Ground-state phase diagram of the Ising model on the honeycomb lattice

The infinite honeycomb lattice consists of the integer points (x, y) with x − y not divisible by 3, with metric R² = x² + xy + y². Each site has a spin σ = ±1, and H = Σ J σᵢσⱼ, counting each pair once, with couplings labelled by symmetry class.

class | R² | example | pairs per site
1 | 1 | (1,0) to (0,1) | 3/2
4 | 7 | (−2,0) to (0,1) | 3

Bound the ground-state energy per site, E₀, for all real J₁ and J₄.

With spatial averages C = ⟨σᵢσⱼ⟩, the energy per site is E = (3/2)J₁C₁ + 3J₄C₄. An inequality that holds in every state of a small cluster can be averaged over all the cluster's symmetry images. That makes it a linear constraint on these moments in any configuration, periodic or not. Below, a, b, c, … are the values on a cluster's sites, in order, and brackets give the classes of their pairs.

On the parallelogram a (2,0), b (1,0), c (0,1), d (−1,1) [ab, bc, cd in class 1; da in 4], one of a = b, b = c, c = d, d ≠ a must fail. Their failure rates obey 3(1 − C₁)/2 + (1 + C₄)/2 ≥ 1, or L₁ = 2 − 3C₁ + C₄ ≥ 0.
On the 4-site cluster a (1,0), b (2,0), c (−1,1), d (0,−2) [ab in 1; bc, cd, da in 4], one of a = b, b ≠ c, c ≠ d, d ≠ a must fail. Their failure rates obey (1 − C₁)/2 + 3(1 + C₄)/2 ≥ 1, or L₂ = 2 − C₁ + 3C₄ ≥ 0.
On a (1,0), b (0,−2), c (−1,1), d (2,0) [da in 1; ab, bc, cd in 4], one of a = b, b = c, c = d, d ≠ a must fail. Their failure rates obey 3(1 − C₄)/2 + (1 + C₁)/2 ≥ 1, or L₃ = 2 + C₁ − 3C₄ ≥ 0.
On the parallelogram a (2,0), b (−1,1), c (0,1), d (1,0) [bc, cd, da in 1; ab in 4], one of a = b, b ≠ c, c ≠ d, d ≠ a must fail. Their failure rates obey (1 − C₄)/2 + 3(1 + C₁)/2 ≥ 1, or L₄ = 2 + 3C₁ − C₄ ≥ 0.
On a (1,0), b (2,0), c (0,1), d (3,1), e (3,2), f (−1,3), g (2,3), k (−1,4), l (0,4), add these lines, whose means follow the arrows:
  −3(ab + ac + de + eg + fk + kl) → −18C₁
  3(ad + af + be + ck + el + gk) → 18C₄
  2(bc + dg + fl) − 2(bd + cf + gl) → 0, in a further class 2, with R² = 3
  2(bl + cg + df) − 2(ae + ak + ek) → 0, in a further class 6, with R² = 12
Over 2⁹ states the least sum is −16, so L₅ = 8 − 9C₁ + 9C₄ ≥ 0.
On the sites of L₅, add:
  3(ab + ac + de + eg + fk + kl) → 18C₁
  −3(ad + af + be + ck + el + gk) → −18C₄
  2(bc + dg + fl) − 2(bd + cf + gl) → 0, in class 2
  2(bl + cg + df) − 2(ae + ak + ek) → 0, in class 6
Over 2⁹ states the least sum is −16, so L₆ = 8 + 9C₁ − 9C₄ ≥ 0.

These enclose a polygon with 6 vertices. As E is linear, its least value at a vertex bounds E₀ from below.

vertex | k with Lₖ = 0 | C₁ | C₄ | E
I | 1, 3 | 1 | 1 | (3J₁ + 6J₄)/2
II | 2, 4 | −1 | −1 | (−3J₁ − 6J₄)/2
III | 2, 5 | 1/3 | −5/9 | (3J₁ − 10J₄)/6
IV | 3, 6 | −1/3 | 5/9 | (10J₄ − 3J₁)/6
V | 1, 5 | 5/9 | −1/3 | (5J₁ − 6J₄)/6
VI | 4, 6 | −5/9 | 1/3 | (6J₄ − 5J₁)/6

Periodic structures realize these:
I: σ = +1 everywhere.
II: σ = −1 only where x − y ≡ 2 mod 3 (2-site cell).
III: σ = −1 only where x − y ≡ 1, 2, 4 mod 9 (6-site cell).
IV: σ = −1 only where x − y ≡ 1, 5 mod 9 (6-site cell).
V: σ = −1 only where x + y ≡ 0, 1, 2 mod 6 (12-site cell).
VI: σ = −1 only at (0,−1), (2,0), (−1,1), (0,1), (1,2), (1,3), with periods (3,−3), (3,3) (12-site cell).

As all 6 are realized, the bound is always exact. A realized vertex is a ground state wherever no adjacent vertex (in brackets) is lower:
I: 3J₁ + 2J₄ ≤ 0 (IV), J₁ + 6J₄ ≤ 0 (V).
II: 3J₁ + 2J₄ ≥ 0 (III), J₁ + 6J₄ ≥ 0 (VI).
III: 3J₁ + 2J₄ ≤ 0 (II), J₁ + 2J₄ ≥ 0 (V).
IV: 3J₁ + 2J₄ ≥ 0 (I), J₁ + 2J₄ ≤ 0 (VI).
V: J₁ + 6J₄ ≥ 0 (I), J₁ + 2J₄ ≤ 0 (III).
VI: J₁ + 6J₄ ≤ 0 (II), J₁ + 2J₄ ≥ 0 (IV).

The last table starts from the box in which each moment has its own range, and admits the Lₖ by cluster size. It counts the region's vertices and those that a structure realizes. The searches whose results were kept took 0.2 s, with candidate clusters and inequalities already listed.

inequalities | vertices | realized | relative area
none | 4 | 2 | 2.03
up to 4 sites | 4 | 2 | 1.01
up to 9 sites | 6 | 6 | 1.00